The bottom of a frustrated band on an infinite decorated chain of three sites per cell

The operator cᵢ† puts a particle on site i. H is the sum of h over all shifts of the site numbers by multiples of 3. Enclose the lowest one-particle energy E₀ for
  (a) h = (c₁†c₃ − c₂†c₃ + c₂†c₄ + c₃†c₅ + h.c.)
  (b) h = (c₁†c₃ − c₂†c₃ − c₂†c₄ − c₃†c₅ + h.c.) + 2c₁†c₁ − c₂†c₂ + 2c₃†c₃
  (c) h = (c₁†c₃ + c₂†c₃ − 2c₂†c₄ − 2c₃†c₅ + h.c.) + 2c₃†c₃
  (d) h = (c₁†c₃ + c₂†c₃ − c₂†c₄ − c₃†c₅ + h.c.) + c₁†c₁ + c₃†c₃

Bounds are rounded outwards (lower ones down, upper ones up). Percentages come from the rounded numbers as printed.

(a) For amplitudes that gain a phase z = exp(ik) per cell, H becomes
  [0, z⁻¹, 1]
  [z, 0, −1 + z⁻¹]
  [1, −1 + z, 0]
Making every hopping negative can only lower E₀, as replacing ψ by |ψ| shows. The least ratio Hψ/ψ of any positive ψ is then a lower bound (Barta). With all hoppings negative and z = 1, (3, 4, 4) goes to (−8, −11, −11), so E₀ ≥ −11/4 = −2.75.

With the true signs, and x = cos k in [−1, 1], the leading minors of H + 2.3 are
  2.3
  4.29
  4x² + 2.6x + 0.967 ≥ 0.5445, least at x = −0.325
The last is never negative and the others are positive, so by Sylvester's criterion E₀ ≥ −2.3. But det(H + 2.2) = 4x² + 2.4x − 0.152 is −0.512 at x = −0.3, so a level lies below −2.2.

Hence −2.3 ≤ E₀ ≤ −2.2, a gap of 4.5% of the upper bound's depth below the spectrum's mean (at 0). Numerically (uncertified) E₀ ≈ −2.2500, so the lower bound has 50% of the slack.

(b) Now H(z) is
  [2, −z⁻¹, 1]
  [−z, −1, −1 − z⁻¹]
  [1, −1 − z, 2]
With all hoppings negative and z = 1, (4, 9, 5) goes to (−6, −23, −12), so E₀ ≥ −23/9 ≥ −2.56.

With the true signs, the leading minors of H + 2.1 are
  4.1
  3.51
  4x² − 6.2x + 3.091 ≥ 0.6885, least at x = 0.775
So E₀ ≥ −2.1. But det(H + 2) = 4x² − 6x + 1 is −1.24 at x = 0.8, so a level lies below −2.

Hence −2.1 ≤ E₀ ≤ −2, a gap of 3.3% of the upper bound's depth below the spectrum's mean (at 1). Numerically E₀ ≈ −2.0655, so the upper bound has 66% of the slack.

(c) Now H(z) is
  [0, −2z⁻¹, 1]
  [−2z, 0, 1 − 2z⁻¹]
  [1, 1 − 2z, 2]
With all hoppings negative and z = 1, (7, 9, 6) goes to (−24, −32, −22), so E₀ ≥ −11/3 ≥ −3.67.

With the true signs, the leading minors of H + 3.1 are
  3.1
  5.61
  16x² + 8.4x + 2.011 ≥ 0.9085, least at x ≈ −0.263
So E₀ ≥ −3.1. But det(H + 3) = 16x² + 8x − 1 is −1.96 at x = −0.2, so a level lies below −3.

Hence −3.1 ≤ E₀ ≤ −3, a gap of 2.7% of the upper bound's depth below the spectrum's mean (at 2/3). Numerically E₀ ≈ −3.0696, so the upper bound has 70% of the slack.

(d) Now H(z) is
  [1, −z⁻¹, 1]
  [−z, 0, 1 − z⁻¹]
  [1, 1 − z, 1]
With all hoppings negative and z = 1, (3, 5, 4) goes to (−6, −11, −9), so E₀ ≥ −9/4 = −2.25.

With the true signs, the leading minors of H + 1.8 are
  2.8
  4.04
  4x² + 3.6x + 1.912 ≥ 1.102, least at x = −0.45
So E₀ ≥ −1.8. But det(H + 1.7) = 4x² + 3.4x + 0.593 is −0.127 at x = −0.4, so a level lies below −1.7.

Hence −1.8 ≤ E₀ ≤ −1.7, a gap of 4.2% of the upper bound's depth below the spectrum's mean (at 2/3). Numerically E₀ ≈ −1.7111, so the lower bound has 89% of the slack.